Raising a lower bound a few pairs of Majorana operators at a time: one C–H σ bond and one lone pair of the anion C=[N-]

The anion CH₂N⁻ (SMILES C=[N-]). Bond lengths in Å: C–H3 1.20. We keep 4 electrons in 3 atom-centred combinations of RHF/cc-pVDZ orbitals, and freeze the other 12. They are 1 = sp(C→H3), 2 = s(H3), 3 = p(N).

Let a_p and b_p remove an up and a down electron from orbital p, and E_pq = a_p†a_q + b_p†b_q. Then H = Σ h_pq E_pq + ½ Σ (pq|rs) (E_pq E_rs − δ_qr E_ps) is defined by these rounded integrals, with h_pq = h_qp and (pq|rs) = (qp|rs) = (rs|pq). Any others are set to zero. That can drop small repulsion integrals, apart from their mean field, which we add to h. With that and the rounding, this H is only a model of the active space. Energies are in millihartree.
h11 = −1362, h22 = −1139, h33 = −1214, h12 = −349, h13 = 133, h23 = −31
(11|11) = 791, (11|22) = 463, (11|33) = 357, (22|22) = 729, (22|33) = 241, (33|33) = 632
(12|12) = 14, (13|13) = 9, (23|23) = 2
(11|13) = 22, (22|12) = 18, (22|13) = 11, (22|23) = −17, (33|12) = −14, (33|13) = −6, (33|23) = −10
(12|13) = 3

Number the spin orbitals so that c_p = a_p and c_(p+3) = b_p. Take the Majorana operators x_j = c_j† + c_j and w_j = c_j† − c_j, the second without its usual factor of i, to keep everything real. They all anticommute, and x_j† = x_j, w_j† = −w_j, x_j² = 1 and w_j² = −1. The occupation of spin orbital j is (1 − x_j w_j)/2. Then H is the average of this sum and its image under the exchange of up and down, j ↔ j + 3:
−2128.5 + 158 x1w1 + 354 x1w2 − 152 x1w3 − 354 w1x2 + 152 w1x3 + 78.5 x2w2 + 46 x2w3 − 46 w2x3 + 305.5 x3w3 + 224.5 x1w1x2w2 − 1.5 x1w1x2w3 + 1.5 x1w1w2x3 + 174 x1w1x3w3 + 197.75 x1w1x4w4 + 11 x1w3x4w4 − 11 w1x3x4w4 + 231.5 x1w1x5w5 + 178.5 x1w1x6w6 + 5.5 x1x2w2w3 − 7 x1w2x3w3 + 3.5 x1w2x4w5 + 1.5 x1w3x4w5 − 7 x1w2w4x5 − 1.5 w1x3x4w5 + 9 x1w2x5w5 − 7 x1w2x6w6 + 2.25 x1w3x4w6 − 1.5 x1w3w4x5 − 4.5 x1w3w4x6 + 5.5 x1w3x5w5 − 3 x1w3x6w6 − 5.5 w1x2w2x3 + 7 w1x2x3w3 + 3.5 w1x2w4x5 + 1.5 w1x3w4x5 − 9 w1x2x5w5 + 7 w1x2x6w6 + 2.25 w1x3w4x6 − 5.5 w1x3x5w5 + 3 w1x3x6w6 + 119.5 x2w2x3w3 + 182.25 x2w2x5w5 − 8.5 x2w3x5w5 + 8.5 w2x3x5w5 + 120.5 x2w2x6w6 + 0.5 x2w3x5w6 − x2w3w5x6 − 5 x2w3x6w6 + 0.5 w2x3w5x6 + 5 w2x3x6w6 + 158 x3w3x6w6

E₀ is the lowest energy of this finite-basis H for N↑ = 2 up and N↓ = 2 down electrons. ⟨H⟩ is linear in the moments, the expectation values of products of Majorana operators. As H is real, we can take the state to be real. Then products that are minus their own adjoint have moment zero, and so do those that change N↑ by an odd number. We also average the state over the exchange, so that images have the same moment. Minimizing ⟨H⟩ over all values of the moments that meet a chosen set of necessary conditions is a semidefinite program, and gives a lower bound (the moment or sum-of-squares hierarchy, or bootstrap).

The conditions that we impose are:
- Box bounds: every moment is within ±1.
- The square O†O has ⟨O†O⟩ ≥ 0 for every real combination O of the operators in a chosen basis, so that their moment matrix ⟨A†B⟩ is positive semidefinite. The basis can hold 1 and any product of two Majorana operators. The matrix has two blocks: mixed, for those that change N↑ by one, and same-spin, for the others. A moment enters the program when it first appears in H or in a condition, so a larger basis can bring new unknowns. So we test a candidate on the known part of its matrix, leaving out the operators whose products with it are new moments.
- Sum rules: ⟨(2N↑ − 4)P⟩ = ⟨(2N↓ − 4)P⟩ = 0 for every operator P that the basis can hold, where 2N↑ = 3 − x1w1 − x2w2 − x3w3 and 2N↓ = 3 − x4w4 − x5w5 − x6w6.

This H is small enough to diagonalize, so we do that first. To make a trial state, we take the main kets of the exact lowest state, and optimize and round their amplitudes. This trial state, which we don't normalize, gives an upper bound. Its kets give the occupations of the spin orbitals, whose creators stand in that order.
ψ = 20|011101⟩ + 20|101011⟩ + 17|011011⟩ + 15|101101⟩ + 7|101110⟩ + 7|011110⟩ + 7|110101⟩ + 7|110011⟩ + 2|110110⟩
Its energy is U ≈ −3318.900. By the gap we mean U minus the lower bound, and by a gain or loss a rise or fall of the lower bound. We also use E₀ to judge our progress and decide when to stop.

We start with these operators in the basis:
Block same-spin: all but x4x5, x4w5, x4x6, x4w6, w4x5, w4w5, w4x6, w4w6, x5x6, x5w6, w5x6 and w5w6
The bound is then −3366.7.

At each step we look for single operators or small groups that would rule out the current minimizer, and shortlist them, mainly by cheap estimates that use ψ. We try each candidate by solving again, and keep the one that raises the bound most per operator. Those that we show or work through are picked afterwards: the winner, and a sample that favours large gains and violations. Choices are made before rounding, and ties or very near ties are broken arbitrarily. Gains, losses and computed bounds follow from the rounded gaps, so a very small gain or loss shows as zero. Moments, matrix entries, weights and other diagnostics are each rounded from unrounded values, so they can disagree in the last digits, or show as zero when small. Numbers are computed in floating point unless they are called proved. Proved bounds are rounded outwards, and the windows between them come from the printed numbers. By the minimizer we mean the optimal moments, taken near their analytic centre if they aren't unique.

The dual solution is a certificate: it writes ⟨H⟩ as the bound plus nonnegative terms, such as weighted squares. A term's slack is its value in ψ, so the slacks add up to the gap and show where the bound, or ψ, falls short. In a tight certificate, an operator's square can therefore have a large weight only if the operator nearly annihilates ψ. A certificate's split into squares isn't unique, so squares that we quote in different places can come from different splits.

Step 1. The gap is 47.8. We try 22 candidates, and show 8.
(a) The minimizer has ⟨x1w2x4w5⟩ = −1 (0.87 in ψ; coefficient 3.5 in ⟨H⟩, counting every term with this moment) and ⟨x1w2⟩ = −0.91. For O = x1w2 + x4w5 + 1,
⟨O†O⟩ = 3 + 2⟨x1w2x4w5⟩ + 4⟨x1w2⟩ = 3.00 − 2.00 − 3.64 = −2.64, against 1.1 in ψ.
Adding x4w5 would bring in the new moments ⟨x1w2x5w6⟩ and ⟨x1w2w5x6⟩, and constrain ⟨x1w2w4x5⟩, ⟨x1w2x4w5⟩, ⟨x1w3x4w5⟩ and ⟨w1x3x4w5⟩, whose box-bound terms have slack 13.1 + 6.5 + 1.0 + 1.0 = 21.6. It gains 20.9.
(b) The minimizer has ⟨x1w2w4x5⟩ = 1 (−0.87 in ψ; coefficient −7 in ⟨H⟩) and ⟨w1x2⟩ = 0.91. For O = w1w5 + x2x4 + x2w5,
⟨O†O⟩ = 3 − 2⟨x1w2w4x5⟩ − 2⟨w1x2⟩ + 2⟨x1w2⟩ = 3.00 − 2.00 − 1.82 − 1.82 = −2.64, against 1.1 in ψ.
Adding w1w5, x2x4 and x2w5 would constrain ⟨x1w2w4x5⟩, whose box-bound term has slack 13.1. They gain 11.5.
Gains from other candidates: x4w5, w4x5 and w4x6 → 39.4; x4w6, w4x5 and w4x6 → 36.0; w4x5 → 20.9; w5x6 → 2.1; x1w4, w2w4 and w2x5 → 11.5; w1x4, w1w5 and x2x4 → 11.5.
We keep x4w5.

Step 2. The gap is 26.87. We try 22 candidates.
The off-diagonal moments that lower the minimizer's energy most, relative to ψ, are ⟨w1x2w4x5⟩ = −1 (0.87 in ψ; coefficient 3.5 in ⟨H⟩), ⟨x1w3w4x6⟩ = 1 (−0.11 in ψ; coefficient −4.5 in ⟨H⟩) and ⟨x1w3x4w6⟩ = −1 (0.11 in ψ; coefficient 2.25 in ⟨H⟩).
As a check, we then solve for each operator not yet in block same-spin, with these gains: x4x5 → 0.23; x4x6 → 0.72; x4w6 → 9.56; w4x5 → 8.48; w4w5 → 0.32; w4x6 → 10.12; w4w6 → 1.02; x5x6 → 0.77; x5w6 → 2.91; w5x6 → 2.54; w5w6 → 0.53.
The best of these is also the best of our candidates. We keep w4x6.

In tables, O combines the new operators, and perhaps some already in the basis, so that its square has a negative average at the minimizer.

Step 3. The gap is 16.75. We try 22 candidates, and show 7.
Off the diagonal, the energy is lowered most by ⟨w1x2w4x5⟩ = −1 (0.87 in ψ; coefficient 3.5 in ⟨H⟩), ⟨x1w3x4w6⟩ = −1 (0.11 in ψ; coefficient 2.25 in ⟨H⟩) and ⟨x2w3w5x6⟩ = 1 (−0.10 in ψ; coefficient −1 in ⟨H⟩).
The minimizer has ⟨x1w3x4w6⟩ = −1 (0.11 in ψ; coefficient 2.25 in ⟨H⟩) and ⟨x1w2⟩ = −0.91. For O = x1w6 + 0.7 w2w6 + 0.7 w3x4,
⟨O†O⟩ = 1.98 + 1.4⟨x1w2⟩ + 1.4⟨x1w3x4w6⟩ = 1.98 − 1.27 − 1.40 = −0.69, against 0.86 in ψ.
Adding x1w6, w2w6 and w3x4 would constrain ⟨x1w3x4w6⟩, whose box-bound term has slack 2.5. They gain 1.30.
Other candidates:
add | O | ⟨O†O⟩ | in ψ | gain
w4x5 | w1x2 + w4x5 − 1 | −2.6 | 1.1 | 8.40
x5w6 | x5w6 + 0.6 x2w3 − 0.6 w2x3 − 0.6 w4x6 | −1.5 | 1.1 | 1.77
x1x4, w2x4, w3w6 | x1x4 + 0.7 w2x4 + 0.7 w3w6 | −0.69 | 0.86 | 1.30
x1x4, w3x6, w3w6 | w3w6 + 0.8 x1x4 + 0.6 w3x6 | −0.62 | 1.1 | 1.07
x1w6, w3x4, w3w5 | w3x4 + 0.7 x1w6 + 0.7 w3w5 | −0.69 | 0.86 | 1.30
w1w4, x2w4, x2x5 | w1w4 + x2w4 + x2x5 | −2.6 | 1.1 | 5.73
We keep w4x5. To see why w4x5 and x4w5 go together, note that w4x5|011101⟩ = −x4w5|011101⟩. So this ket of ψ is annihilated by w4x5 + x4w5. Its square averages to 0.27 in ψ, against 1.0 for w4x5 alone. The new certificate has w4x5 in the square of x1w1 + 0.82 x2w2 + 0.49 x5w5 + 0.36 w4x5 + 0.33 x4w5 + …, with weight 91.

Step 4. The gap is 8.35. We try 23 candidates, and show 7.
(a) The minimizer has ⟨x1w3x4w6⟩ = −1 (0.11 in ψ; coefficient 2.25 in ⟨H⟩) and ⟨x1w2⟩ = −0.90. For O = w3x4 + 0.7 x1w6 + 0.7 w3w5,
⟨O†O⟩ = 1.98 + 1.4⟨x1w3x4w6⟩ + 1.4⟨x1w2⟩ = 1.98 − 1.40 − 1.26 = −0.68, against 0.86 in ψ.
Adding x1w6, w3x4 and w3w5 would constrain ⟨x1w3x4w6⟩, whose box-bound term has slack 2.5. They gain 1.29.
(b) For O = x1w3 + 0.7 w2w3 + 0.7 x4w6,
⟨O†O⟩ = 1.98 + 1.4⟨x1w2⟩ + 1.4⟨x1w3x4w6⟩ = 1.98 − 1.26 − 1.40 = −0.68, against 0.86 in ψ.
Adding x4w6 would bring in the new moments ⟨x1w3x5w6⟩ and ⟨x1w3w5x6⟩, and constrain ⟨x1w3x4w6⟩, whose box-bound term has slack 2.5. It gains 2.84.
Gains from other candidates: x5w6 → 2.17; w5x6 → 2.42; x1x6, x1w6 and w3x4 → 1.07; x2w6, w3w4 and w3x5 → 0.29; w2x6, x3x4 and x3w5 → 0.29.
We keep x4w6.

Step 5. The gap is 5.51. We try 23 candidates, and show 10.
Terms with most slack, taking at most one from each block: the square of x2w2 + 0.84 x1w1 + 0.53 x5w5 + 0.55 + … with weight 133 has 1.8; 1.0(1 − ⟨x2w3w5x6⟩) has 1.1.
The minimizer has ⟨x2w3w5x6⟩ = 1 (−0.10 in ψ; coefficient −1 in ⟨H⟩) and ⟨x3w3⟩ = −0.85. For O = w2w6 + 0.8 x3x5 + 0.6 w2x6,
⟨O†O⟩ = 2 − 1.6⟨x2w3w5x6⟩ + 1.2⟨x3w3⟩ = 2.00 − 1.60 − 1.02 = −0.62, against 1.1 in ψ.
Adding w2x6, w2w6 and x3x5 would constrain ⟨x2w3w5x6⟩, whose box-bound term has slack 1.1. They gain 0.48.
Other candidates:
add | O | ⟨O†O⟩ | in ψ | gain
x5w6 | x5w6 + 0.6 x2w3 − 0.6 w2x3 − 0.6 w4x6 | −1.6 | 1.1 | 2.14
w5x6 | w5x6 − 0.6 x2w3 + 0.6 w2x3 − 0.6 x4w6 | −1.6 | 1.1 | 2.14
x1x5, w2x5, x3w6 | w2x5 + 0.7 x1x5 + 0.7 x3w6 | −0.69 | 0.85 | 0.57
w1x5, x2x5, w3w6 | x2x5 + 0.7 w1x5 + 0.7 w3w6 | −0.69 | 0.85 | 0.29
w1x6, x2x6, w3w5 | x2x6 + 0.7 w1x6 + 0.7 w3w5 | −0.69 | 0.85 | 0.57
w1w6, x2w6, w3x5 | x2w6 + 0.7 w1w6 + 0.7 w3x5 | −0.69 | 0.85 | 0.29
x2x4, x2w5, w3x6 | x2w5 + 0.7 x2x4 + 0.7 w3x6 | −0.69 | 0.85 | 0.57
x2x6, x2w6, w3w5 | x2x6 + 0.8 w3w5 + 0.6 x2w6 | −0.62 | 1.1 | 0.48
w2w4, w2x5, x3w6 | w2x5 + 0.7 w2w4 + 0.7 x3w6 | −0.69 | 0.85 | 0.57
We keep x5w6.

Step 6. The gap is 3.37. We try 23 candidates, and show 6.
Terms with most slack: the square of x2w2 + 0.59 x5w5 + 0.53 x1w1 + 0.65 + … with weight 100 has 1.5; 0.50(1 + ⟨w2x3w5x6⟩) has 0.6.
Off the diagonal, the energy is lowered most by ⟨x1w3⟩ = 0.366 (0.361 in ψ; coefficient −152 in ⟨H⟩), ⟨w1x3⟩ = −0.366 (−0.361 in ψ; coefficient 152 in ⟨H⟩), ⟨x1w2w4x5⟩ = −0.78 (−0.87 in ψ; coefficient −7 in ⟨H⟩) and ⟨w2x3w5x6⟩ = −1 (0.10 in ψ; coefficient 0.5 in ⟨H⟩).
The minimizer has ⟨w2x3w5x6⟩ = −1 (0.10 in ψ; coefficient 0.5 in ⟨H⟩) and ⟨x1w2⟩ = −0.91. For O = x3w5 + 0.7 w2x6 + 0.7 x3x4,
⟨O†O⟩ = 1.98 + 1.4⟨w2x3w5x6⟩ + 1.4⟨x1w2⟩ = 1.98 − 1.40 − 1.27 = −0.69, against 0.85 in ψ.
Adding w2x6, x3x4 and x3w5 gains 0.29.
Other candidates:
add | O | ⟨O†O⟩ | in ψ | gain
w5x6 | w2x3 + w5x6 − 0.6 x1w3 − 0.6 x4w6 | −1.6 | 0.54 | 0.58
x1w5, w2w5, x3x6 | w2w5 + 0.7 x1w5 + 0.7 x3x6 | −0.69 | 0.85 | 0.29
w2w5, w2x6, x3x6 | w2w5 + x3x6 + 0.6 w2x6 | −0.47 | 1.7 | 0.12
w2x6, x3w5, x3x6 | w2x6 + x3w5 + 0.6 x3x6 | −0.47 | 1.7 | 0.12
w2x6, x3w5, w3w5 | x3w5 + 0.8 w2x6 + 0.6 w3w5 | −0.63 | 1.1 | 0.24
We keep w5x6. The new certificate has w5x6 in the square of x1w1 + 0.79 x2w2 + 0.74 x4w4 + 0.13 w5x6 + …, with weight 58.

Step 7. The gap is 2.791.
We find no single operator or small group that rules out the minimizer.
A larger group can help where its members can't. So when progress is slow, we may also add many of a block's operators at once, and repeatedly drop those that the certificate needs least. Of the groups along the way that are small enough for one step (never over 14) and keep over 15% of the gain that the pruning starts with, we take the one that gains most per operator. Blocks that lack fewer than four operators are left out. A dash means that the operators added gain too little to be worth pruning, or that pruning left no such group.
block | missing operators | gain from all | group left by pruning | its gain | per operator
same-spin | 6 | 0.000 | – | – | –
mixed | 36 | 2.467 | x1w5, w1w5, x2x5, x2w5, x2x6, w2x5, w2w5, w2w6, x3x6, x3w6, w3w4, w3x6, w3w6 | 1.732 | 0.133
We keep x1w5, w1w5, x2x5, x2w5, x2x6, w2x5, w2w5, w2w6, x3x6, x3w6, w3w4, w3x6 and w3w6.

Step 8. The gap is 1.059. We try 32 candidates, and show 3.
Terms with most slack: the square of x2w2 − 0.62 w2w3 + 0.41 x2x3 − 0.59 + … with weight 48 has 0.68; the square of x2w5 + 0.95 w2w5 + 0.9 w1w5 + 0.88 x1w5 + … with weight 87 has 0.16.
add | O | ⟨O†O⟩ | in ψ | gain
x1x5, w2w4, w3x5 | w2x5 + 0.6 x1x5 + 0.4 w2w4 + 0.2 x2w5 + 0.2 w2w6 − 0.2 w3x5 | −0.021 | 0.010 | 0.688
x2x4 | x2w5 + 0.7 x2x4 + 0.3 x2x6 + 0.24 w1w5 + 0.2 w2x5 + 0.1 x2x5 | −0.0076 | 0.013 | 0.623
w2x4 | w2w5 + 0.8 w2x4 + 0.3 x1w5 − 0.3 w2w6 + 0.2 x2x5 | −0.010 | 0.018 | 0.632
We keep w2x4. Note that w2x4|011011⟩ = −w2w5|011101⟩. These kets have amplitudes 17 and 20 in ψ, so they cancel in w2x4 + 0.85 w2w5. Its square averages to 0.18 in ψ, against 1.0 for w2x4 alone. The new certificate has w2x4 in the square of w2w5 + 0.71 w2x4 − 0.56 x3w6 − 0.49 x3x6 + …, with weight 45, and its cross terms with w2x4 supply 64 of the coefficient 354 of ⟨x1w2⟩ in ⟨H⟩.

With 20 operators added, the bound is −3319.327 and the gap is 0.427. We stop here, because little is left to gain in this way.

Gains from completing one block: same-spin → 0.099; mixed → 0.103.
Putting every allowed operator into the basis would leave a gap of 0.324.

To see which of the first 7 choices still matter, we take each out of the final basis in turn:
operators | gain when added | loss if removed now
x4w5 | 20.9 | 0.353
w4x6 | 10.12 | 2.524
w4x5 | 8.40 | 6.52
x4w6 | 2.84 | 2.524
x5w6 | 2.14 | 0.128
w5x6 | 0.58 | 0.126
x1w5, w1w5, x2x5, x2w5, x2x6, w2x5, w2w5, w2w6, x3x6, x3w6, w3w4, w3x6, w3w6 | 1.732 | 2.364

A cheaper search takes the candidate with the highest score per operator at each step, without trying the others. Let −v be the lowest eigenvalue that the candidate's block would have at the minimizer, and s the average in ψ of that eigenvector's square. From the same start, each score picks up to 19 operators, and stops sooner if it finds no candidate that fits. These are its picks, and the gap after each:
By the violation v: x4w5 → 26.87; w4x5 → 18.39; x4w6 → 8.35; w5x6 → 6.18; w4x6 → 3.37; x5w6 → 2.791.
By the relative violation v/(v + s): x4w5 → 26.87; w4x5 → 18.39; x4w6 → 8.35; w5x6 → 6.18; w4x6 → 3.37; x5w6 → 2.791.
By their product v²/(v + s): x4w5 → 26.87; w4x5 → 18.39; x4w6 → 8.35; w5x6 → 6.18; w4x6 → 3.37; x5w6 → 2.791.
The search above, which also added many operators at once and pruned them, left 1.059 after 19 operators.

The sum-of-squares certificate for the conditions that we chose, rounded to rational numbers and verified in exact arithmetic, proves E₀ ≥ −3319.327. These are some of its main squares:
weight | operator | slack
1641 | x1x3 + 0.99 x1w3 + 0.96 w1x3 + 0.95 w1w3 + … | 0.006
259 | w1w2 − 0.54 x2w3 + 0.52 x1w2 + 0.5 x2w2 + … | 0.172
92 | w2w5 + 0.65 x1w5 + 0.56 x2w5 + 0.5 w1w5 + … | 0.112
86 | w1w3 + 0.94 w1x3 + 0.67 x2x3 + 0.6 x2w3 + … | 0.025
69 | w3x6 + 0.8 w3w6 + 0.78 x3x6 + 0.62 x3w6 + … | 0.036
42 | x2x3 + 0.99 x2w3 + 0.47 x2w2 − 0.14 x5w6 + … | 0.012
Note that x1x3|011101⟩ = −x1w3|011101⟩. So this ket of ψ is annihilated by x1x3 + x1w3. Its square averages to 0.27 in ψ, against 1.0 for x1x3 alone.
Note that w1w2|011011⟩ = −x2w2|101011⟩. These kets have amplitudes 17 and 20 in ψ, so they cancel in w1w2 + 0.85 x2w2. Its square averages to 0.18 in ψ, against 1.0 for w1w2 alone.
Note that w2w5|011011⟩ = −x1w5|101011⟩. These kets have amplitudes 17 and 20 in ψ, so they cancel in w2w5 + 0.85 x1w5. Its square averages to 0.18 in ψ, against 1.0 for w2w5 alone.

With the trial state, we have proved −3319.327 ≤ E₀ ≤ −3318.899, a window of 0.428. Our earlier diagonalization gave E₀ ≈ −3319.224, so the lower bound is off by 0.103 and the upper by 0.325.